A two-dimensional electron and a repulsive charge in a magnetic field: moment bounds

In effective atomic units H = ½(p + A)² + 1/r in the continuum plane, with A_φ = 2r and no spin. Enclose E, the lowest level that goes as e^(imφ) with m = −1.

Bounds are rounded outwards (lower ones down, upper ones up). Gaps and percentages come from the printed numbers.

The radial potential is 0.5/r² + 1/r − 2 + 2r². Without the charge, the lowest radial function is g = r exp(−r²), at 2. Write E = 2 − b. Then b < 0, and g as a trial gives b ≥ −1.26 > −2.

The true radial function ψ is positive, so μⱼ = ∫rʲgψ dr are moments of a positive measure. Testing the equation against rʲg gives (b + 2j)μⱼ₊₁ = −μⱼ + ½j(j + 2)μⱼ₋₁. From μ₀ = 1,
  μ₁ = −1/b
  μ₂ = (−μ₁ + (3/2)μ₀)/(b + 2) = (2 + 3b)/[2b(2 + b)]
  μ₃ = (−μ₂ + 4μ₁)/(b + 4) = (−18 − 11b)/[2b(2 + b)(4 + b)]
  μ₄ = (−μ₃ + (15/2)μ₂)/(b + 6) = (156 + 232b + 45b²)/[4b(2 + b)(4 + b)(6 + b)]
  μ₅ = (−μ₄ + 12μ₃)/(b + 8) = (−2748 − 2248b − 309b²)/[4b(2 + b)(4 + b)(6 + b)(8 + b)]
  μ₆ = (−μ₅ + (35/2)μ₄)/(b + 10) = (49176 + 74916b + 21338b² + 1575b³)/[8b(2 + b)(4 + b)(6 + b)(8 + b)(10 + b)]

So every Hankel determinant of the moments is positive. Each is cleared of positive factors here, and solved within the interval left so far.
  μ₀μ₂ − μ₁²: −4 + 3b² > 0, so b ≤ −1.1547.
  μ₁μ₃ − μ₂²: 56 + 28b − 26b² − 9b³ > 0, so b ≥ −1.2100.
  3×3, from μ₀ to μ₄: −288 + 496b + 1184b² + 120b³ − 546b⁴ − 241b⁵ − 27b⁶ > 0, so b ≤ −1.1917.
  3×3, from μ₁ to μ₅: 233280 + 410304b + 152848b² − 134032b³ − 144372b⁴ − 51852b⁵ − 8089b⁶ − 459b⁷ > 0, so b ≥ −1.1937.
  4×4, from μ₀ to μ₆: 177251328 + 481121280b + 272361216b² − 363384832b³ − 522096512b⁴ − 160247424b⁵ + 101461536b⁶ + 104840704b⁷ + 40837188b⁸ + 8770068b⁹ + 1086423b¹⁰ + 72624b¹¹ + 2025b¹² > 0, so b ≤ −1.1929.

To illustrate, take b a little off the final result. At b = −1.21, μ₁ to μ₃ are 0.826446, 0.852600 and 0.879278, and the matrix from μ₁ has pivots 0.826 and −3.0e-4. At b = −1.18, μ₁ to μ₄ are 0.847458, 0.795783, 0.919875 and 1.04741, and the matrix from μ₀ has pivots 1.00, 0.0776 and −0.36. So both are excluded.

Exact root isolation continues this, with abs(b) taken at the last upper bound:
last moment | degree in b | b ≥ | b ≤ | gap/abs(b) | seconds
μ₂ | 2 | −1.26 | −1.15 | 0.092 | 0.003
μ₃ | 3 | −1.210 | −1.154 | 0.047 | 0.002
μ₄ | 6 | −1.210 | −1.191 | 0.016 | 0.002
μ₅ | 7 | −1.1937 | −1.1917 | 0.0017 | 0.002
μ₆ | 12 | −1.19365 | −1.19293 | 6.0e-4 | 0.005
μ₇ | 14 | −1.193030 | −1.192931 | 8.3e-5 | 0.006
μ₈ | 20 | −1.193030 | −1.192993 | 3.1e-5 | 0.01
μ₉ | 22 | −1.1929996 | −1.1929937 | 4.9e-6 | 0.02
μ₁₀ | 30 | −1.1929996 | −1.1929975 | 1.8e-6 | 0.03
μ₁₁ | 33 | −1.19299788 | −1.19299750 | 3.2e-7 | 0.04
So 3.19299750 ≤ E ≤ 3.19299788. First-order theory gives b ≈ −√2·Γ(3/2)/Γ(2) ≈ −1.2533, which overstates the repulsion by 5.1%.